An undecomino in the magnetic field B = 2

· · · ■ · ·
· ■ ■ ■ ■ ■
■ ■ ■ ■ · ·
· ■ · · · ·

These unit squares have the origin at the picture's lower left corner. Bound the lowest eigenvalue λ₁ of the continuum (−i∇ − A)², with curl A = B and hard walls.

Bounds, including that on |A|, are rounded outwards (lower ones down, upper ones up). Percentages come from the printed bounds.

The flux is 2×11/2π = 3.50 quanta. Take A = B(0.1x − 0.6y + 0.9, 0.4x − 0.1y − 1).

hull corner | A/B | squared
(2, 0) | (1.1, −0.2) | 1.25
(6, 2) | (0.3, 1.2) | 1.53
(6, 3) | (−0.3, 1.1) | 1.3
(4, 4) | (−1.1, 0.2) | 1.25
(3, 4) | (−1.2, −0.2) | 1.48
(1, 3) | (−0.8, −0.9) | 1.45
(0, 2) | (−0.3, −1.2) | 1.53
(0, 1) | (0.3, −1.1) | 1.3
(1, 0) | (1, −0.6) | 1.36

So |A| ≤ 1.24B, and by the triangle inequality no √λₙ moves faster than 1.24 per unit of B. If the bound so carried for level n exceeds Ritz value n − 1, Lehmann–Goerisch restores tight lower bounds below n. Each step thus spends at least one level. At B = 0, where Lehmann–Goerisch starts the chain from Liu's bound on a higher level, 3.2163 ≤ λ₁ ≤ 3.2167. Each row carries one bound to the next field, checks it against the Ritz value below it, and encloses λ₁ there.

at the old B | new B | carried bound | Ritz | λ₁
λ₂₈ ≥ 43.50 | 0.04 | (√43.50 − 0.0496)² ≥ 42.84 | λ₂₇ ≤ 41.86 | 3.216 to 3.217
λ₂₆ ≥ 41.08 | 0.06 | (√41.08 − 0.0248)² ≥ 40.76 | λ₂₅ ≤ 40.10 | 3.216 to 3.217
λ₂₄ ≥ 38.79 | 0.08 | (√38.79 − 0.0248)² ≥ 38.48 | λ₂₃ ≤ 37.69 | 3.216 to 3.218
λ₂₂ ≥ 36.90 | 0.16 | (√36.90 − 0.0992)² ≥ 35.70 | λ₂₁ ≤ 35.26 | 3.218 to 3.220
λ₂₁ ≥ 34.96 | 0.3 | (√34.96 − 0.1736)² ≥ 32.93 | λ₂₀ ≤ 32.51 | 3.225 to 3.226
λ₂₀ ≥ 32.30 | 0.32 | (√32.30 − 0.0248)² ≥ 32.01 | λ₁₉ ≤ 31.49 | 3.226 to 3.227
λ₁₉ ≥ 31.24 | 0.46 | (√31.24 − 0.1736)² ≥ 29.32 | λ₁₈ ≤ 29.02 | 3.236 to 3.238
λ₁₈ ≥ 28.83 | 0.52 | (√28.83 − 0.0744)² ≥ 28.03 | λ₁₇ ≤ 27.67 | 3.242 to 3.244
λ₁₇ ≥ 27.45 | 0.56 | (√27.45 − 0.0496)² ≥ 26.93 | λ₁₆ ≤ 26.73 | 3.246 to 3.248
λ₁₆ ≥ 26.48 | 0.72 | (√26.48 − 0.1984)² ≥ 24.47 | λ₁₅ ≤ 24.16 | 3.266 to 3.268
λ₁₅ ≥ 23.99 | 0.78 | (√23.99 − 0.0744)² ≥ 23.26 | λ₁₄ ≤ 22.98 | 3.275 to 3.277
λ₁₃ ≥ 22.31 | 0.92 | (√22.31 − 0.1736)² ≥ 20.70 | λ₁₂ ≤ 20.54 | 3.298 to 3.300
λ₁₂ ≥ 20.47 | 1.08 | (√20.47 − 0.1984)² ≥ 18.71 | λ₁₁ ≤ 18.62 | 3.329 to 3.331
λ₁₁ ≥ 18.52 | 1.2 | (√18.52 − 0.1488)² ≥ 17.26 | λ₁₀ ≤ 17.11 | 3.356 to 3.357
λ₁₀ ≥ 17.05 | 1.32 | (√17.05 − 0.1488)² ≥ 15.84 | λ₉ ≤ 15.65 | 3.385 to 3.386
λ₉ ≥ 15.55 | 1.38 | (√15.55 − 0.0744)² ≥ 14.96 | λ₈ ≤ 14.85 | 3.401 to 3.402
λ₈ ≥ 14.71 | 1.54 | (√14.71 − 0.1984)² ≥ 13.22 | λ₇ ≤ 13.06 | 3.445 to 3.447
λ₆ ≥ 12.76 | 1.64 | (√12.76 − 0.124)² ≥ 11.88 | λ₅ ≤ 11.72 | 3.476 to 3.477
λ₅ ≥ 11.66 | 1.84 | (√11.66 − 0.248)² ≥ 10.02 | λ₄ ≤ 9.899 | 3.542 to 3.544
λ₄ ≥ 9.812 | 2 | (√9.812 − 0.1984)² ≥ 8.608 | λ₃ ≤ 8.027 | 3.60077 to 3.60139

After 20 steps with 2241 quintic functions (16 s), 3.60077 ≤ λ₁ ≤ 3.60139, a width of 0.16% of the magnetic shift, which is about 3.60139 − 3.2163 = 0.38509. Also 5.488 ≤ λ₂ ≤ 5.491 and 8.001 ≤ λ₃ ≤ 8.027. The Landau bound λ₁ ≥ B reaches 56% of λ₁, and the diamagnetic bound, which is the field-free 3.2163, reaches 89%. Uncertified, the field-free state has the position covariance C ≈ [0.403, 0.066; 0.066, 0.161], so its shift B² det C/tr C ≈ 0.429 in the best linear gauge is 1.11 times the true one.